The order of levels in a Coulomb-plus-quadratic potential in three dimensions

(a) A particle in three dimensions has H = −∇² + V with V = 4r² − 2/r (ħ²/2m = 1). Let E(n, ℓ) be the level with n radial nodes and angular momentum ℓ ≥ 0. Place E(1, 2) among the nodeless levels E(0, ℓ).
(b) As in (a), with V = 4r² − 6/r.

Bounds are rounded outwards (lower ones down, upper ones up). Percentages come from the rounded numbers as printed.

(a) Sector ℓ = 2. Writing ψ = r²Yf(r), with Y a spherical harmonic, makes f a radial function in 7 dimensions, with ∇²f = f″ + 6f′/r and weight r⁶. The isotonic potential V₀ = 4r² − 19/(16r²) has levels eₙ = 2(4n + 13/2). Since
  r²(V − V₀ + 16/19) = 16r²/19 − 2r + 19/16 = (16/19)(r − 19/16)² ≥ 0
min–max gives E(1, 2) ≥ 21 − 16/19 = 383/19.

Take φ = r³ e^(−5r) and the orthogonal χ = (r − 13/10)φ. Matrix elements are taken as (g, Hh) = ∫(g′h′ + Vgh). Averaging over the normalized φ², ⟨rⁿ⁺¹⟩/⟨rⁿ⟩ = (n + 13)/10, so ⟨1/r²⟩ = 25/33, ⟨1/r⟩ = 5/6, ⟨r⟩ = 13/10, ⟨r²⟩ = 91/50, ⟨r³⟩ = 273/100 and ⟨r⁴⟩ = 546/125. Then
  (φ, Hφ) = ⟨4r² + 25 − 32/r + 9/r²⟩ = 182/25 + 25 − 80/3 + 75/11 = 10256/825
  (φ, Hχ) = ⟨4r³ − 26r²/5 + 25r − 139/2 + 268/(5r) − 117/(10r²)⟩ = 273/25 − 1183/125 + 65/2 − 139/2 + 134/3 − 195/22 = 2137/8250
  (χ, Hχ) = ⟨4r⁴ − 52r³/5 + 794r²/25 − 107r + 3089/20 − 2132/(25r) + 1521/(100r²)⟩ = 2184/125 − 3549/125 + 36127/625 − 1391/10 + 3089/20 − 1066/15 + 507/44 = 55466/20625
  ‖χ‖² = ⟨r² − 13r/5 + 169/100⟩ = 91/50 − 169/50 + 169/100 = 13/100
The Ritz values solve (E − 10256/825)(E − 221864/10725) = 4566769/8848125, so E(0, 2) ≤ 177596/10725 − √((14756/3575)² + 4566769/8848125) < 12.37 and E(1, 2) ≤ 177596/10725 + √((14756/3575)² + 4566769/8848125) < 20.75.

Sector ℓ = 3, where ψ = r³f(r) times a harmonic and the weight is r⁸. The state f = e^(−a²r²/2) has ⟨rⁿ⁺²⟩/⟨rⁿ⟩ = (n + 9)/(2a²) and ⟨r⟩ = 128/(35√π·a), and kinetic energy 9a²/2. So ⟨H⟩ = 9a²/2 + 18/a² − 64a/(35√π), which has a minimum near a = 1.44, and a = 3/2 gives E(0, 3) ≤ 81/8 + 8 − 96/(35√π) < 16.58.

Sector ℓ = 5, where ψ = r⁵f(r) times a harmonic and the weight is r¹². Here H ≥ inf U with U = V + div W − W² and div W = W′ + 12W/r. For W = 4,
  div W = 48/r and W² = 16
  U = 4r² − 16 + 46/r
  r(U − 45/2) = 4r³ − 77r/2 + 46 = 4r(r − 7/4)² + 14(r − 29/16)² + 1/128 ≥ 0
so E(0, 5) ≥ 45/2 = 22.5.

So E(0, 3) < E(1, 2) < E(0, 5), with 20.15 ≤ E(1, 2) ≤ 20.75, a width of 7.4% of its numerical height above E(0, 2). These bounds don't place E(0, 4). Numerically (uncertified), E(1, 2) ≈ 20.399, E(0, 2) ≈ 12.266, E(0, 3) ≈ 16.524, E(0, 4) ≈ 20.692 and E(0, 5) ≈ 24.814.

(b) Sector ℓ = 2. Writing ψ = r²Yf(r), with Y a spherical harmonic, makes f a radial function in 7 dimensions, with ∇²f = f″ + 6f′/r and weight r⁶. The isotonic potential V₀ = 4r² − 26/(9r²) has levels eₙ = 2(4n + 17/3). Since
  r²(V − V₀ + 25/8) = 25r²/8 − 6r + 26/9 = (25/8)(r − 24/25)² + 2/225 ≥ 0
min–max gives E(1, 2) ≥ 58/3 − 25/8 = 389/24.

Take φ = r^(5/2) e^(−5r) and the orthogonal χ = (r − 6/5)φ. Averaging over the normalized φ², ⟨rⁿ⁺¹⟩/⟨rⁿ⟩ = (n + 12)/10, so ⟨1/r²⟩ = 10/11, ⟨1/r⟩ = 10/11, ⟨r⟩ = 6/5, ⟨r²⟩ = 39/25, ⟨r³⟩ = 273/125 and ⟨r⁴⟩ = 819/250. Then
  (φ, Hφ) = ⟨4r² + 25 − 31/r + 25/(4r²)⟩ = 156/25 + 25 − 310/11 + 125/22 = 437/50
  (φ, Hχ) = ⟨4r³ − 24r²/5 + 25r − 66 + 919/(20r) − 15/(2r²)⟩ = 1092/125 − 936/125 + 30 − 66 + 919/22 − 75/11 = 557/2750
  (χ, Hχ) = ⟨4r⁴ − 48r³/5 + 769r²/25 − 101r + 2693/20 − 1641/(25r) + 9/r²⟩ = 1638/125 − 13104/625 + 29991/625 − 606/5 + 2693/20 − 3282/55 + 90/11 = 57263/27500
  ‖χ‖² = ⟨r² − 12r/5 + 36/25⟩ = 39/25 − 72/25 + 36/25 = 3/25
The Ritz values solve (E − 437/50)(E − 57263/3300) = 310249/907500, so E(0, 2) ≤ 17221/1320 − √((28421/6600)² + 310249/907500) < 8.71 and E(1, 2) ≤ 17221/1320 + √((28421/6600)² + 310249/907500) < 17.40.

Sector ℓ = 3, where ψ = r³f(r) times a harmonic and the weight is r⁸. The state f = e^(−a²r²/2) has ⟨rⁿ⁺²⟩/⟨rⁿ⟩ = (n + 9)/(2a²) and ⟨r⟩ = 128/(35√π·a), and kinetic energy 9a²/2. So ⟨H⟩ = 9a²/2 + 18/a² − 192a/(35√π), which has a minimum near a = 1.51, and a = 3/2 gives E(0, 3) ≤ 81/8 + 8 − 288/(35√π) < 13.49.

Sector ℓ = 4, where ψ = r⁴f(r) times a harmonic and the weight is r¹⁰. Here H ≥ inf U with U = V + div W − W² and div W = W′ + 10W/r. For W = 9r/5 + 3/5,
  div W = 99/5 + 6/r and W² = 81r²/25 + 54r/25 + 9/25
  U = 19r²/25 − 54r/25 + 486/25
  U − 1701/95 = 19r²/25 − 54r/25 + 729/475 = (19/25)(r − 27/19)² ≥ 0
so E(0, 4) ≥ 1701/95 > 17.90.

So E(0, 3) < E(1, 2) < E(0, 4), with 16.20 ≤ E(1, 2) ≤ 17.40, a width of 14% of its numerical height above E(0, 2). Numerically (uncertified), E(1, 2) ≈ 17.064, E(0, 2) ≈ 8.590, E(0, 3) ≈ 13.462 and E(0, 4) ≈ 18.009.